Quantum Max Cut on a graph with 7 vertices and 12 edges

On 7 qubits, hᵢⱼ = (1 − SWAPᵢⱼ)/2 projects on a singlet. Bound the top eigenvalue λ of Σ hᵢⱼ over the 12 edges 1–2, 1–7, 2–3, 2–5, 2–6, 3–4, 3–6, 3–7, 4–5, 5–6, 5–7, 6–7.

Bounds are rounded outwards (lower ones down, upper ones up). Percentages come from the printed bounds, and the share of λ that the matching achieves is rounded down.

Any state's score bounds λ from below. A maximum cut, {1,3,5,6} | {2,4,7}, misses 3–6, 5–6, and scores 10/2 as a product state. Singlets on the matching 2–6, 3–4, 5–7 leave 1/4 on the other edges, and score 3 + 9/4 = 5.25.

From above, a star of d edges has Σh ≤ (d+1)/2, so the positive parts of 2⟨h⟩ − 1 form a fractional matching. Its dual, yᵢ + yⱼ ≥ 1 with y = 1/2 on every vertex, gives λ ≤ (12 + 3.5)/2 = 7.75.

Squares of Hermitian operators are nonnegative, and expand by h² = h and {hᵢⱼ, hᵢₖ} = (hᵢⱼ + hᵢₖ − hⱼₖ)/2. Images are under the 8 symmetries generated by (3 5) and (1 4)(2 3)(5 7).
  (3 − 2(h₁₂ + h₁₇))² = 9 − 6(h₁₂ + h₁₇) − 2h₂₇, weight 22, 2 images
  (8 − 4(h₁₂ + h₂₆) − 3(h₂₃ + h₂₅))² = 64 − 28(h₁₂ + h₂₆) − 22.5(h₂₃ + h₂₅) − 6(h₁₃ + h₁₅ + h₃₆ + h₅₆) − 8h₁₆ − 4.5h₃₅, weight 6, 4 images
  (3 − 2(h₂₃ + h₂₆ + h₃₆))² = 9 − 6(h₂₃ + h₂₆ + h₃₆), weight 5, 4 images
The weighted sum is ≥ 0, with constant 2×22×9 + 4×6×64 + 4×5×9 = 2112. Dropping non-edges, each coefficient of −h should reach 300:
  1–2, 1–7, 3–4, 4–5: 22×6 + 6×28 = 300
  2–3, 2–5, 3–7, 5–7: 2×6×22.5 + 5×6 = 300
  2–6, 3–6, 5–6, 6–7: 6×28 + 2×6×6 + 2×5×6 = 300
So λ ≤ 2112/300 = 7.04.

Diagonalization certifies 6.58113 ≤ λ ≤ 6.58114. Measured from the lower end, the stars are 18% off and these squares 7.0%. At level k of a hierarchy, a semidefinite program finds the best sum of squares of degree-k polynomials in Paulis or swaps:
  Pauli level 1 (7 moments): λ ≤ 9.3751, 42% off
  swap level 1 (30 moments): λ ≤ 6.7005, 1.8% off
  Pauli level 2 (30 moments): λ ≤ 6.6275, 0.70% off
  swap level 2 (50 moments, 0.3 s): λ ≤ 6.58114, <0.001% off

Uncertified ⟨h⟩ at swap level 1 (in brackets, the top eigenstate), for one edge of each symmetry class: 0.73 (0.70) on 1–2, 0.55 (0.60) on 2–3, 0.40 (0.34) on 2–6. The relaxation puts 7.673 on the 21 pairs within {1…7}, where a total spin ≥ 1/2 allows (7 − 1)(7 + 3)/8 = 7.5. That constraint alone gives 6.6246, closing 64% of the gap.

Total spin 7/2 scores 0. For each lower total spin S, the top eigenvalue, and its bound from swap level 1 with ⟨hS²⟩ = S(S+1)⟨h⟩ imposed:
  S = 5/2, irrep [6,1], dimension 7 − 1 = 6: x/2 ≈ 3.225, where x² − 8x + 10 = 0; bound 3.225
  S = 3/2, irrep [5,2], dimension 21 − 7 = 14: x/2 ≈ 5.425, where x⁴ − 30x³ + 324x² − 1480x + 2376 = 0; bound 5.432
  S = 1/2, irrep [4,3], dimension 35 − 21 = 14: x/2 ≈ 6.581, where x² − 20x + 90 = 0; bound 6.596
Only S = 1/2 has a bound reaching λ.

By the printed squares alone, the matching achieves 5.25/7.04 ≥ 74.5% of λ.